Ground-state bootstrap of coupled anharmonic modes

On the whole of ℝ², with ħ = 1, H = 0.5p_x² + p_y² + V and
  V = −0.5x² + 0.1x⁴ + y⁴ + 2x²y² + 0.5xy².
Bound the ground energy E₀ on both sides.

Bounds, including derived ones, are rounded outwards (lower ones down, upper ones up). Widths, growth factors and percentages come from the printed numbers, and keep two significant digits.

The ground state is invariant under y → −y. The partial derivatives of V are
  V_x = 0.4x³ + 4xy² + 0.5y² − x
  V_y = 4x²y + 4y³ + xy
Stationarity, ⟨[H, O]⟩ = 0, gives
  O = xp_x: ⟨p_x²⟩ = 0.4⟨x⁴⟩ + 4⟨x²y²⟩ + 0.5⟨xy²⟩ − ⟨x²⟩
  O = yp_y: ⟨p_y²⟩ = 2⟨x²y²⟩ + 2⟨y⁴⟩ + 0.5⟨xy²⟩
  O = p_x: 0.4⟨x³⟩ + 4⟨xy²⟩ + 0.5⟨y²⟩ − ⟨x⟩ = 0
So E₀ = ⟨ε⟩, with ε = 0.3x⁴ + 6x²y² + 3y⁴ + 1.25xy² − x².

Every state has ⟨O†O⟩ ≥ 0, and the ground state also has ⟨O†[H, O]⟩ ≥ 0, as O cannot lower its energy. For O = ∂_x + W, with a polynomial W, these are ⟨P⟩ ≥ 0 and ⟨N⟩ ≥ 0, where
  P = xV_x + W² − W_x, N = ½V_xx − 2WV_x + 0.5W_x² + W_y², and likewise in the other variables, with their own ⟨p²⟩ from above as the first term of P.

From below:
  O = ∂_x + 0.3 + 0.3x − 0.1x² − 0.3y²: P₁ = 0.41x⁴ + 4.06x²y² + 0.09y⁴ − 0.06x³ + 0.32xy² − 0.97x² − 0.18y² + 0.38x − 0.21
  O = ∂_y + 1.3y + 0.1xy: P₂ = 2.01x²y² + 2y⁴ + 0.76xy² + 1.69y² − 0.1x − 1.3
  ε − 0.5P₁ − P₂ = 0.095x⁴ + 1.96x²y² + 0.955y⁴ + 0.03x³ + 0.33xy² − 0.515x² − 1.6y² − 0.09x + 1.405
This equals 0.66 + Σ vᵀGv, where the positive pivots of G's Gaussian elimination show that it is a sum of squares:
  v = (y², x², x, 1), G = [0.955, 0.295, 0.051, −0.818; 0.295, 0.095, 0.015, −0.261; 0.051, 0.015, 0.007, −0.045; −0.818, −0.261, −0.045, 0.745], pivots ≈ 0.96, 0.0039, 0.0041, 0.024
  v = (xy, y), G = [1.37, 0.114; 0.114, 0.036], pivots ≈ 1.4, 0.027
Hence E₀ ≥ 0.66.

From above:
  O = ∂_x + 1.8x: N₃ = −1.44x⁴ − 14.4x²y² − 1.8xy² + 4.2x² + 2y² + 1.12
  O = ∂_y + 2.7y: N₄ = −21.6x²y² − 21.6y⁴ − 5.4xy² + 2x² + 6y² + 0.5x + 7.29
  −ε − 0.24N₃ − 0.17N₄ + 0.1V_x = 0.0456x⁴ + 1.128x²y² + 0.672y⁴ + 0.04x³ + 0.5xy² − 0.348x² − 1.45y² − 0.185x − 1.5081
This equals −2.36 + Σ vᵀGv:
  v = (y², x², x, 1), G = [0.672, 0.169, 0.09, −0.7435; 0.169, 0.0456, 0.02, −0.19; 0.09, 0.02, 0.032, −0.0925; −0.7435, −0.19, −0.0925, 0.8519], pivots ≈ 0.67, 0.0031, 0.018, 0.025
  v = (xy, y), G = [0.79, 0.16; 0.16, 0.037], pivots ≈ 0.79, 0.0046
Hence E₀ ≤ 2.36.

Give weight 1 to x and y and weight 2 to each momentum. Both conditions, for all O up to a total weight, and stationarity, for products of two such O, form a semidefinite program in the moments. Its least and greatest ⟨H⟩ bound E₀, and its duals are checked exactly. The width between the bounds is relative to the zero-point energy, E₀ − min V ≈ 2.04.

constraints | free moments | lower | upper | width | seconds
⟨V⟩ with position moments only | 8 | −0.6251 | none | — | 0.01
weight 2, without ⟨O†[H, O]⟩ ≥ 0 | 7 | 0.71 | none | — | 0.02
weight 2 (8 operators) | 10 | 0.71 | 2.27 | 0.76 | 0.03
weight 3 (16 operators) | 20 | 1.4059 | 1.508 | 0.050 | 0.06
weight 4 (30 operators) | 30 | 1.414984 | 1.4170 | 9.9×10⁻⁴ | 0.2
weight 5 (50 operators) | 48 | 1.41507056 | 1.4150788 | 4.0×10⁻⁶ | 0.6
weight 6 (80 operators) | 65 | 1.41507117 | 1.41507124 | 3.4×10⁻⁸ | 3

Trial states give E₀ ≤ 1.448 (Hartree product) and E₀ ≤ 1.41507119 (44 oscillator states a variable). The bootstrap's upper bound passes the first at weight 4.

With constraints left out at weight 4, each bound's distance from the opposite end of the best interval, [1.41507117, 1.41507119], grows by the factor in brackets:

restriction | lower | upper
no O above weight 2 mixes variables | 1.380 (×400) | 1.61 (×100)
⟨O†O⟩ only without momenta | 0.92 (×5700) | 1.62 (×110)
⟨O†[H, O]⟩ ≥ 0 only to weight 3, stationarity kept | 1.4060 (×100) | 1.508 (×48)
⟨O†O⟩ only to weight 3 | 1.4085 (×75) | 1.456 (×21)
no O of weight 4 acts on y | 1.4100 (×58) | 1.503 (×46)

The same constraints bound other means. The further columns are uncertified.

mean of | certified at weight 4 | a loose optimum at weight 2, without ⟨O†[H, O]⟩ ≥ 0 | Hartree product state
x | [−0.1881, −0.1830] | −0.080 | −0.19
x² | [0.6313, 0.6366] | 1.54 | 0.58
y² | [0.3082, 0.3095] | 0.38 | 0.30
x²y² | [0.1623, 0.1636] | 0.0025 | 0.18
x⁴ | [1.102, 1.118] | 4.28 | 0.92
p_x² | [0.4332, 0.4359] | 0.16 | 0.46

The variance of x is at least 0.595, so the dipole sum rule makes its polarizability at least 4 × 0.595² ≥ 1.416. A Gaussian with variances 0.54 and 0.3, centred at (−0.18, 0), gives E₀ ≤ 1.4632, above the best upper bound by 2.4% of the zero-point energy. The harmonic approximation min V + ½Σω, with min V ≈ −0.625 and ω ≈ 1.41, 4.10, gives 2.13, which is provably too high.